Seven quantum particles joined as a network of 10 bonds: bounds from springs

Seven distinguishable particles of mass 1, except that number 3 has mass 10, move in the three-dimensional continuum at zero total momentum. They are bonded along 14, 15, 24, 25, 34, 35, 36, 37, 45, 67, and H = Σpᵢ²/2mᵢ + Σ_bonds v(r), with ħ = 1. Bound the ground-state energy E for v = −1/r and v = r.

Bounds are rounded outwards (lower ones down, upper ones up), and the constants in their formulas in the safe direction. Percentages come from the printed numbers.

If the kinetic energy is at least Σap², with each p conjugate to its bond, then E is at least the sum of the lowest levels e(a) of ap² + v. The naive split divides each particle's 1/2m equally among its bonds. Any springs kr²/2 on the bonds give a split that wastes nothing: if their ground state has ⟨r²⟩ = (3/2)D on a bond, then a = kD²/2 and p = Σₗ⟨rₗ·r⟩pₗ/⟨r²⟩ (optimized Hall–Post). In the tables D, a and e are rounded down in turn, and sums count each bond of a row. For k = 1 the normal modes' z = ω² solve (z − 2)(z − 3)(z − 5)(5z³ − 32z² + 45z − 16) = 0, and are 0.557, 1.25, 2, 3, 4.59, 5, so Σω = ΣD ≈ 9.39.
bonds | naive a | D | a
14, 15, 24, 25 | 1/4 + 1/8 = 3/8 | 1.06219 | 0.56412
34, 35 | 1/80 + 1/8 = 11/80 | 0.71205 | 0.25350
36, 37 | 1/80 + 1/4 = 21/80 | 0.83402 | 0.34779
45 | 1/8 + 1/8 = 1/4 | 0.89442 | 0.39999
67 | 1/4 + 1/4 = 1/2 | 1.15470 | 0.66666

For v = −1/r, scaling gives e(a) = −0.25/a. The best springs obey k ∝ 1/D^(3/2), solved by iteration (0.07 s) and rounded.
bond | naive e | e at k = 1 | tuned k | D | a | e
14 (×4) | −0.6667 | −0.4432 | 0.31 | 1.7818 | 0.4920 | −0.5082
34 (×2) | −1.8182 | −0.9862 | 1 | 0.8149 | 0.3320 | −0.7531
36 (×2) | −0.9524 | −0.7189 | 0.56 | 1.1961 | 0.4005 | −0.6243
45 | −1.0000 | −0.6251 | 0.55 | 1.2126 | 0.4043 | −0.6184
67 | −0.5000 | −0.3751 | 0.29 | 1.8731 | 0.5087 | −0.4915
Summing over bonds gives E ≥ −9.7080 (naive), −6.1832 (k = 1) and −5.8975 (tuned k). Parabolas α + 0.299 kr²/2 that touch v lie above it, so envelope theory gives Σα + (3/2)Σω ≤ −7.8606 + 9.5837 × √0.299, and E ≤ −2.6201. A Gaussian with variances sD has ⟨H⟩ ≤ 2.3960/s − 6.9252/√s, so E ≤ −5.0040 at s = 0.479. Write it as exp(−ρ²/4s). Any function of this hyperradius ρ sees at most −0.53245∇² − 28.136/ρ in 18 dimensions, the operator that reproduces those terms, so E ≤ −5.1445.
Thus −5.8975 ≤ E ≤ −5.1445. Relative to the best upper bound, the three splits fall short by 89%, 20% and 15%, and the envelope misses by 49%. Tuning the springs closes 28% of the gap left at k = 1.

For v = r, scaling gives e(a) ≥ 2.3381 a^(1/3). The best springs obey k ∝ 1/√D, solved by iteration (0.07 s) and rounded.
bond | naive e | e at k = 1 | tuned k | D | a | e
14 (×4) | 1.686 | 1.93191 | 0.79 | 1.18120 | 0.55111 | 1.91694
34 (×2) | 1.206 | 1.47975 | 1 | 0.73388 | 0.26928 | 1.50984
36 (×2) | 1.497 | 1.64425 | 0.91 | 0.89232 | 0.36228 | 1.66677
45 | 1.472 | 1.72271 | 0.87 | 0.96225 | 0.40277 | 1.72669
67 | 1.855 | 2.04251 | 0.76 | 1.28300 | 0.62551 | 1.99959
Summing over bonds gives E ≥ 15.477 (naive), 17.74086 (k = 1) and 17.74726 (tuned k). Parabolas α + 0.936 kr²/2 that touch v lie above it, so envelope theory gives Σα + (3/2)Σω ≤ 6.265 + 12.955 × √0.936, and E ≤ 18.799. A Gaussian with variances sD has ⟨H⟩ ≤ 3.23874/s + 16.0592 √s, so E ≤ 17.799 at s = 0.546. Functions of its hyperradius see at most −0.719720∇² + 3.83811 ρ in 18 dimensions, so E ≤ 17.788.
Thus 17.74726 ≤ E ≤ 17.788. Relative to the best upper bound, the three splits fall short by 13%, 0.27% and 0.23%, and the envelope misses by 5.7%. Tuning the springs closes 14% of the gap left at k = 1.